Uncertainty principles compared for a linear-plus-quadratic potential in three dimensions

A particle in three dimensions has H = −∇² + V with V = 4r² + 9r (ħ²/2m = 1). E₀ is its lowest energy with angular momentum ℓ = 3. Find which inequalities for the kinetic energy T bound E₀, and how well.

Bounds are rounded outwards (lower ones down, upper ones up). Gaps and percentages come from the rounded numbers as printed.

Writing ψ = r³Yf(r), with Y a spherical harmonic, makes f a radial function in 9 dimensions, with ∇²f = f″ + 8f′/r and weight r⁸.

The radial field r^q has divergence (q + 8)r^(q − 1), so Cauchy–Schwarz gives 4T⟨r^(2q)⟩ ≥ (q + 8)²⟨r^(q − 1)⟩². The power means ⟨r^k⟩^(1/k) grow with k.

Hardy, q = −1. T ≥ (49/4)⟨1/r²⟩, so H ≥ U = 4r² + 9r + 49/(4r²), and
  r²(U − 99/4) = 4r⁴ + 9r³ − 99r²/4 + 49/4 = r(r − 9/8)²(4r + 18) + (171/16)(r − 81/76)² + 535/4864 ≥ 0
gives E₀ ≥ 99/4 = 24.75.

Coulomb, q = 0. With s = 1/⟨1/r⟩, T ≥ 16/s², while ⟨r²⟩ ≥ s² and ⟨r⟩ ≥ s. So ⟨H⟩ ≥ F = 4s² + 9s + 16/s², and
  s²(F − 83/3) = 4s⁴ + 9s³ − 83s²/3 + 16 = (s − 6/5)²(4s² + 93s/5 + 793/75) + (16/25)(s − 11/10)² ≥ 0
gives E₀ ≥ 83/3 > 27.666.

Intermediate, q = 1/2. With s = ⟨r⟩, ⟨1/√r⟩² ≥ 1/s and T ≥ 289/(16s²), while ⟨r²⟩ ≥ s² and ⟨r⟩ = s. So ⟨H⟩ ≥ F = 4s² + 9s + 289/(16s²), and
  s²(F − 29) = 4s⁴ + 9s³ − 29s² + 289/16 = (s − 5/4)²(4s² + 19s + 317/32) + (75/32)(s − 21/20)² ≥ 0
gives E₀ ≥ 29.

Heisenberg, q = 1. With s = √⟨r²⟩, T ≥ 81/(4s²). But ⟨r⟩ ≤ s points the wrong way for 9r, so the minimum of 4s² + 9s + 81/(4s²), about 30.43, is not shown to be a bound. Numerically it lies above E₀.

Upper bound. The mean energy of any trial state is at least E₀. The state f = e^(−a²r²/2) has ⟨rⁿ⁺²⟩/⟨rⁿ⟩ = (n + 9)/(2a²) and ⟨r⟩ = 128/(35√π·a), and kinetic energy 9a²/2. So ⟨H⟩ = 9a²/2 + 18/a² + 1152/(35√π·a), which has a minimum near a = 1.65, and a = 5/3 gives E₀ ≤ 25/2 + 162/25 + 3456/(175√π) < 30.122.

So 29.000 ≤ E₀ ≤ 30.122, a gap of 3.7% of the height above the bottom of the well. Numerically (uncertified) E₀ ≈ 30.1088. On the same scale the lower bounds 24.750, 27.666 and 29.000 miss it by 18%, 8.1% and 3.7%, and the upper by 0.044%.